The 5gσ level of SH¹⁶⁺ at R = 2 bohr

An electron in ℝ³ has H = −½Δ − 16/r_A − 1/r_B in atomic units, with A and B fixed 2 apart. In ξ = (r_A+r_B)/2 and η = (r_B−r_A)/2, 5gσ has axial angular momentum m = 0, no node in ξ and 4 nodes in η. We enclose the 5gσ eigenvalue E.

Bounds are rounded outwards (lower ones down, upper ones up). Gaps and percentages come from the printed numbers, unless stated otherwise.

At R = 0 the level is the 5g state of charge 17, at −289/50. 1sσ, 2pσ, 3dσ, 4fσ and 5gσ never cross, so at large R they end at −128 (n = 1 on A), −32 (n = 2 on A), −128/9 (n = 3 on A), −8 (n = 4 on A) and −128/25 (n = 5 on A), 5gσ with parabolic numbers n₁ = 0, n₂ = 4.

With E = −(1/2)p², 2r_Ar_B(H−E) splits into
X = −∂(ξ²−1)∂ + p²(ξ²−1) − 34ξ on ξ > 1 and Y = −∂(1−η²)∂ + p²(1−η²) − 30η on |η| < 1.
Let α be X's lowest eigenvalue, and β Y's fifth. Both grow with p, and they cancel at the p of 5gσ. So any p and λ with α ≥ λ ≥ −β prove E ≥ −(1/2)p², and the reverse inequalities prove the reverse.

For a lower bound take p = 3.6 and λ = −32.1, and put ν = 34/2p = 85/18 and x = 7.2(ξ−1). Expand in Laguerre functions, f = e^(−x/2) Σ cₖLₖ(x). X is the diagonal 14.4(k+1/2) − ν(ν−1) − 34, plus D†D with D = x d/dx + x/2 − 67/18. D†D is a sum of squares that link neighbouring k. Dropping the squares that reach k ≥ 3 can only lower X + 32.1. It leaves a diagonal tail ≥ 30.9 and this form, exact in the proof and rounded here:
−12.28c₀² + 2.123c₁² + 16.52c₂² + (3.722c₀ + c₁)² + (2.722c₁ + 2c₂)².
Gaussian elimination, here and below on the exact form, gives the pivots 1.58 (c₀), 1.75 (c₁), 3.60 (c₂). Each negative one counts an eigenvalue under λ, and with no negative pivot, α ≥ −32.1.

On series Σ (2l+1)uₗPₗ(η) of Legendre polynomials, Y − 32.1 has the form Σ [(2l+1)(l²+l−62.1)uₗ² + 30(l+1)(uₗ−uₗ₊₁)² + 12.96(l+1)(l+2)(uₗ−uₗ₊₂)²/(2l+3)]. Dropping the squares that reach l ≥ 10 leaves a tail ≥ 47.9 and this symmetric 10×10 band matrix:
l | diagonal | to l+1 | to l+2 | pivot
0 | −23.46 | −30 | −8.64 | −23.5
1 | −74.75 | −60 | −15.55 | −36.4
2 | −99.64 | −90 | −22.22 | −30.6
3 | −96.35 | −120 | −28.8 | 66.2
4 | −51.34 | −150 | −35.35 | −109
5 | 47.57 | −180 | −41.87 | 334
6 | 212.4 | −210 | −48.38 | 180
7 | 455.3 | −240 | −54.89 | 168
8 | 726.7 | −270 | – | 175
9 | 855.0 | – | – | 60.9
With 4 negative pivots, β ≥ 32.1 and E ≥ −(1/2)(3.6)² ≥ −6.48.

For an upper bound keep every square, but set the coefficients with k ≥ 3 or l ≥ 10 to zero, which can only raise α and β. At p = 3.57, λ = −32.15 and ν = 100/21, X + 32.15 gives
−12.62c₀² + 1.656c₁² + 15.94c₂² + (3.762c₀ + c₁)² + (2.762c₁ + 2c₂)² + (1.762c₂)²,
which is about −4.3 at (c₀, c₁, c₂) = (10, −4, 1), so α < −32.15. Y − 32.15 gives Σ [(2l+1)(l²+l−62.15)uₗ² + 30(l+1)(uₗ−uₗ₊₁)² + 12.7449(l+1)(l+2)(uₗ−uₗ₊₂)²/(2l+3)]:
l | diagonal | to l+1 | to l+2 | pivot
0 | −23.65 | −30 | −8.497 | −23.7
1 | −75.16 | −60 | −15.29 | −37.1
2 | −100.4 | −90 | −21.85 | −32.1
3 | −97.43 | −120 | −28.32 | 60.5
4 | −52.74 | −150 | −34.76 | −125
5 | 45.85 | −180 | −41.18 | 304
6 | 210.4 | −210 | −47.58 | 166
7 | 452.9 | −240 | −53.98 | 135
8 | 785.4 | −270 | – | 79.9
9 | 1220 | – | – | −727
With 5 negative pivots, β < 32.15 and E < −6.37.

Keeping N Laguerre and L Legendre terms, and tuning p, gives these bounds on E. The spreads are the distances between the two bounds on α, and on β, at the true p.
N | L | α spread | β spread | lower | upper | gap/(−E) | time
0 | 0 | – | – | −241 | none | – | 5 ms
2 | 6 | 2 | 11 | −13.9 | −4.9 | 140% | 8 ms
3 | 8 | 0.03 | 2 | −6.93 | −6.22 | 11% | 10 ms
3 | 10 | 0.03 | 0.09 | −6.456 | −6.403 | 0.83% | 10 ms
4 | 12 | 8×10⁻⁵ | 0.0007 | −6.41146 | −6.41110 | 0.0056% | 10 ms
5 | 14 | 2×10⁻⁸ | 2×10⁻⁶ | −6.41114090 | −6.41114007 | 1.3×10⁻⁵% | 9 ms
5 | 16 | 2×10⁻⁸ | 2×10⁻⁹ | −6.411140128 | −6.411140117 | 1.7×10⁻⁷% | 10 ms
The first row, with no squares, solves 2p + 17/p − 289/p² = 44. With long cuts but one whole group of squares omitted, the bound is −25.3 without 30(1−η) (295% too low), −13.6 without p²(1−η²) (112% too low) and −10.3 without D†D (61% too low).

Uncertified, the eigenfunctions of X and Y for 5gσ have ⟨ξ⟩ = 1.304, ⟨ξ²⟩ = 1.773, ⟨η⟩ = −0.441 and ⟨η²⟩ = 0.583. So ⟨1/r_A⟩ = (1.304 − 0.441)/(1.773 − 0.583) = 0.725, ⟨1/r_B⟩ = (1.304 + 0.441)/(1.773 − 0.583) = 1.47. Their unrounded values give ⟨−½Δ⟩ = 6.66 and, by the virial theorem, dE/dR = −0.12.

Changing the number of η nodes from 4, cuts that reach a gap of 0.01% before rounding give:
level | ξ, η nodes | p | N | L | E
1sσ | 0, 0 | 16 | 2 | 15 | [−128.51, −128.49]
2pσ | 0, 1 | 8.1 | 2 | 13 | [−32.553, −32.549]
3dσ | 0, 2 | 5.5 | 3 | 13 | [−14.911, −14.910]
4fσ | 0, 3 | 4.3 | 3 | 12 | [−9.1041, −9.1032]
5gσ | 0, 4 | 3.6 | 4 | 12 | [−6.4115, −6.4111]
6hσ | 0, 5 | 2.9 | 5 | 12 | [−4.2213, −4.2209]